SU(4) electrons at fillings 1/3, 3/5 and 7/3 of the lowest Landau level, with softened Coulomb repulsion

Electrons with four degenerate flavours on the infinite plane are confined to the lowest Landau level, with ν particles per flux quantum. Lengths are in magnetic lengths ℓ, and energies in e²/ℓ. The Coulomb law is softened over a length 1.5. The pair potential is v(r) = 1/√(r² + 2.25), with transform v̂(k) = 2π exp(−1.5k)/k. We bound ε, the least interaction energy per particle less the uniform mean field, over all flavour states, in this projected model.

Bounds are rounded outwards: lower ones and their terms down, and upper ones (the trial states' energies) up. Gaps and percentages come from the printed numbers.

The guiding centres Rⱼ have a structure factor s = ⟨|Σⱼ exp(ik·Rⱼ)|²⟩/N ≥ 0, averaged over angles and without the mean density's peak. Write x = k² and [f] = ∫s f exp(−x/2) dx. A particle has on average aₘ = 2ν − 2(−1)ᵐ + [Lₘ] ≥ 0 partners of relative angular momentum m, with Laguerre's Lₘ(x). Swapping a pair's flavours gives −(−1)ᵐ, so the SU(4) generators' structure factor, also nonnegative, has moments [Lₘ]′ = 15/2 − (5/4)aₘ for even m and −15/2 + (3/4)aₘ for odd m. Pairs of holes can't be negative in number either, so aₘ ≥ 20 − 40/ν for odd m and 12 − 24/ν for even m. With U = v̂/(4π), ε = ε₀ + [U]/2, where ε₀ = −½∫U exp(−x/2) dx = −0.25791, rounded down. Since s ≥ 0, any W ≤ U has [W] ≤ [U], and any Y ≥ 0 has [Y] ≥ 0. A certificate is a W whose moment the constraints bound from below. Interval arithmetic proves each inequality for all x > 0.

ν = 1/3.
W = 0.0729L₀ + 0.0251L₁ + 0.0071L₂ + 0.0015L₃ = 0.1066 − 0.0438x + 0.0116x²/2 − 0.0015x³/6 ≤ U

x | 0.5 | 1 | 2.5 | 4 | 7 | 9.5 | 15
U | 0.2448 | 0.1116 | 0.0295 | 0.0124 | 0.0036 | 0.0016 | 0.0004
W | 0.0861 | 0.0684 | 0.0294 | 0.0082 | −0.0016 | −0.0004 | −0.0892

So [W] = 0.1068 − 0.2132ν + 0.0729a₀ + 0.0251a₁ + 0.0071a₂ + 0.0015a₃, and ε ≥ −0.25791 + 0.01786 = −0.24005.

ν = 3/5.
W = 0.0214L₀ + 0.0034L₁ = 0.0248 − 0.0034x ≤ U

x | 0.5 | 1 | 2 | 5 | 7 | 10 | 15
U | 0.2448 | 0.1116 | 0.0424 | 0.0078 | 0.0036 | 0.0014 | 0.0004
W | 0.0231 | 0.0214 | 0.0180 | 0.0078 | 0.0010 | −0.0092 | −0.0262

So [W] = 0.036 − 0.0496ν + 0.0214a₀ + 0.0034a₁, and ε ≥ −0.25791 + 0.00312 = −0.25479.

ν = 7/3. No short certificate was found that gains much.

Upper bounds come from Hartree–Fock states with full flavours and one partly filled. Uniform occupation f of a flavour gives its particles fε₀.

State | ν = 1/3 | ν = 3/5 | ν = 7/3
uniform occupation | −0.0859 | −0.1547 | −0.2333
stripes | −0.2027 (period 4.7) | −0.2261 (period 4.5) | −0.2500 (period 4.7)
triangular Wigner crystal | −0.2192 | −0.2341 (of holes) | −0.2523
triangular crystal of 2-particle bubbles | −0.2047 | −0.2290 (of holes) | −0.2503

Optimized lower bounds follow, first from the pair constraints up to a given m, and last with one group of them left out.

Constraints | ν = 1/3 | ν = 3/5 | ν = 7/3 | Time
s ≥ 0 alone | −0.2580 | −0.2580 | −0.2580 | –
m ≤ 1 | −0.2436 | −0.2548 | −0.2580 | 0.05 s
m ≤ 3 | −0.2400 | −0.2548 | −0.2580 | 0.06 s
m ≤ 5 | −0.2400 | −0.2548 | −0.2580 | 0.07 s
m ≤ 7 | −0.2400 | −0.2547 | −0.2580 | 0.1 s
m ≤ 11 | −0.2398 | −0.2547 | −0.2580 | 0.1 s
m ≤ 15 | −0.2398 | −0.2547 | −0.2580 | 0.2 s
m ≤ 19 | −0.2398 | −0.2547 | −0.2580 | 0.2 s
m ≤ 19 without aₘ ≥ 0 | −0.2580 | −0.2580 | −0.2580 | –
m ≤ 19 without the flavour channel | −0.2398 | −0.2547 | −0.2580 | –
m ≤ 19 without hole pairs | – | – | −0.2580 | –

With gaps relative to the best trial energy:
At ν = 1/3, −0.2398 ≤ ε ≤ −0.2192 (9.4%); at maximal polarization, the pair constraints of the one partly filled flavour give ε ≥ −0.2393.
At ν = 3/5, −0.2547 ≤ ε ≤ −0.2341 (8.8%); at maximal polarization, the pair constraints of the one partly filled flavour give ε ≥ −0.2494.
At ν = 7/3, −0.2580 ≤ ε ≤ −0.2523 (2.3%); at maximal polarization, the pair constraints of the one partly filled flavour give ε ≥ −0.2553.

The first amplitudes at the relaxations' optima are uncertified, and 0 means under 0.0005. They're left out for ν = 7/3.

m | 0 | 1 | 2 | 3 | 4 | 5 | 6 | 7
pseudopotential Vₘ | 0.449 | 0.347 | 0.289 | 0.252 | 0.225 | 0.206 | 0.191 | 0.178
ν = 1/3: aₘ with pair constraints | 0 | 0 | 0 | 0 | 0.49 | 5.36 | 0.12 | 0
in the best trial state | 0 | 0.28 | 0 | 1.40 | 0 | 2.08 | 0 | 1.52
ν = 3/5: aₘ with pair constraints | 0 | 0 | 2.41 | 3.68 | 0 | 0 | 0 | 0
in the best trial state | 0 | 1.72 | 0 | 2.67 | 0 | 2.74 | 0 | 2.19